The 5fφ level of OH⁸⁺ at R = 2 bohr

An electron in ℝ³ has H = −½Δ − 8/r_A − 1/r_B in atomic units, with A and B fixed 2 apart. In ξ = (r_A+r_B)/2 and η = (r_B−r_A)/2, 5fφ has axial angular momentum m = 3, one node in ξ and no node in η. We enclose the 5fφ eigenvalue E.

Bounds are rounded outwards (lower ones down, upper ones up). Gaps and percentages come from the printed numbers, unless stated otherwise.

At R = 0 the level is the 5f state of charge 9, at −81/50. At large R, 5fφ becomes A's n = 5 parabolic state with n₁ = 1, n₂ = 0, at −32/25.

With E = −(1/2)p², 2r_Ar_B(H−E) splits into
X = −∂(ξ²−1)∂ + 9/(ξ²−1) + p²(ξ²−1) − 18ξ on ξ > 1 and Y = −∂(1−η²)∂ + 9/(1−η²) + p²(1−η²) − 14η on |η| < 1.
Let α be X's second eigenvalue, and β Y's lowest. Both grow with p, and they cancel at the p of 5fφ. So any p and λ with α ≥ λ ≥ −β prove E ≥ −(1/2)p², and the reverse inequalities prove the reverse.

For a lower bound take p = 1.76 and λ = −11.9, and put ν = 18/2p = 225/44 and x = 3.52(ξ−1). Expand in Laguerre functions, f = x^(3/2) e^(−x/2) Σ cₖLₖ⁽³⁾(x), whose squared norms go as the binomials C(k+3,3). X is the diagonal 7.04(k+2) − ν(ν−1) − 18, plus D†D with D = x d/dx + x/2 − 181/44, minus 15.84/(x+7.04). D†D is a sum of squares that link neighbouring k. The last term is −9/4 plus more squares, since f²x/(x+7.04) is the minimum of (f−d)² + xd²/7.04 over a second series d with coefficients dₖ. Dropping the squares that reach k ≥ 3 can only lower X + 11.9. It leaves a diagonal tail ≥ 5.81 and this form, exact in the proof and rounded here:
−15.31c₀² − 33.06c₁² − 12.26c₂² + (2.614c₀ + 4c₁)² + 4(1.614c₁ + 5c₂)² + 2.25(c₀ − d₀)² + 9(c₁ − d₁)² + 22.5(c₂ − d₂)² + 1.278(d₀ − d₁)² + 6.392(d₁ − d₂)².
Gaussian elimination, here and below on the exact form, gives the pivots 3.53 (d₀), −7.66 (c₀), 16.3 (d₁), 10.3 (c₁), 24.9 (d₂), 5.45 (c₂). Each negative one counts an eigenvalue under λ, and with one negative pivot, α ≥ −11.9.

On series Σ (2l+1)uₗPₗ⁽³⁾(η) of associated Legendre functions, Y − 11.9 has the form Σ C(l+3,6)[(2l+1)(l²+l−25.9)uₗ² + 14(l+4)(uₗ−uₗ₊₁)² + 3.0976(l+4)(l+5)(uₗ−uₗ₊₂)²/(2l+3)]. Dropping the squares that reach l ≥ 7 leaves a tail ≥ 30.1 and this symmetric 4×4 band matrix:
l | diagonal | to l+1 | to l+2 | pivot
3 | 19.97 | −98 | −19.27 | 20.0
4 | 652.2 | −784 | −141.9 | 171
5 | 5594 | −3528 | – | 1072
6 | 21251 | – | – | 4243
With no negative pivot, β ≥ 11.9 and E ≥ −(1/2)(1.76)² ≥ −1.549.

For an upper bound keep every square, but set the coefficients with k ≥ 3 or l ≥ 7 to zero, which can only raise α and β. At p = 1.745, λ = −12.1 and ν = 1800/349, X + 12.1 gives
−15.63c₀² − 34.61c₁² − 16.73c₂² + (2.658c₀ + 4c₁)² + 4(1.658c₁ + 5c₂)² + 10(0.6576c₂)² + 2.25(c₀ − d₀)² + 9(c₁ − d₁)² + 22.5(c₂ − d₂)² + 1.289(d₀ − d₁)² + 6.447(d₁ − d₂)² + 19.34d₂²,
with pivots 3.54 (d₀), −7.75 (c₀), 16.4 (d₁), 9.69 (c₁), 44.1 (d₂), −5.10 (c₂), so α < −12.1. Y − 12.1 gives Σ C(l+3,6)[(2l+1)(l²+l−26.1)uₗ² + 14(l+4)(uₗ−uₗ₊₁)² + 3.045025(l+4)(l+5)(uₗ−uₗ₊₂)²/(2l+3)], which is about −203 at (u₃, u₄, u₅, u₆) = (29, 6, 1, 0). So β < 12.1 and E < −1.522.

Keeping N Laguerre and L Legendre terms, and tuning p, gives these bounds on E. The spreads are the distances between the two bounds on α, and on β, at the true p.
N | L | α spread | β spread | lower | upper | gap/(−E) | time
0 | 0 | – | – | −3.33 | none | – | 7 ms
3 | 2 | 0.08 | 8 | −2.07 | −1.50 | 37% | 10 ms
3 | 4 | 0.08 | 0.1 | −1.543 | −1.532 | 0.72% | 9 ms
4 | 6 | 0.0003 | 0.0001 | −1.534946 | −1.534921 | 0.0016% | 8 ms
5 | 8 | 8×10⁻⁶ | 5×10⁻⁸ | −1.53492972 | −1.53492929 | 2.8×10⁻⁵% | 9 ms
6 | 8 | 4×10⁻⁷ | 5×10⁻⁸ | −1.534929496 | −1.534929470 | 1.7×10⁻⁶% | 9 ms
The first row, with no squares, solves 12p + 9/p − 81/p² = 22.25. With long cuts but one whole group of squares omitted, the bound is −2.30 without 14(1−η) (50% too low), −1.91 without D†D (24% too low), −1.70 without p²(1−η²) (11% too low) and −1.586 without the differences of the dₖ (3.3% too low).

Uncertified, the eigenfunctions of X and Y for 5fφ have ⟨ξ⟩ = 2.780, ⟨ξ²⟩ = 9.446, ⟨η⟩ = 0.349 and ⟨η²⟩ = 0.202. So ⟨1/r_A⟩ = (2.780 + 0.349)/(9.446 − 0.202) = 0.338, ⟨1/r_B⟩ = (2.780 − 0.349)/(9.446 − 0.202) = 0.263. Their unrounded values give ⟨−½Δ⟩ = 1.44 and, by the virial theorem, dE/dR = 0.050.

Stretching OH⁸⁺ in 5fφ, cuts that reach a gap of 0.01% before rounding give:
R | p | N | L | E
1 | 0.89 | 4 | 5 | [−1.5878, −1.5876]
2 | 1.8 | 4 | 6 | [−1.5350, −1.5349]
3 | 2.6 | 4 | 7 | [−1.4912, −1.4911]
5 | 4.2 | 4 | 8 | [−1.4334, −1.4332]
8 | 6.7 | 4 | 10 | [−1.3870, −1.3868]
15 | 12 | 4 | 14 | [−1.3419, −1.3417]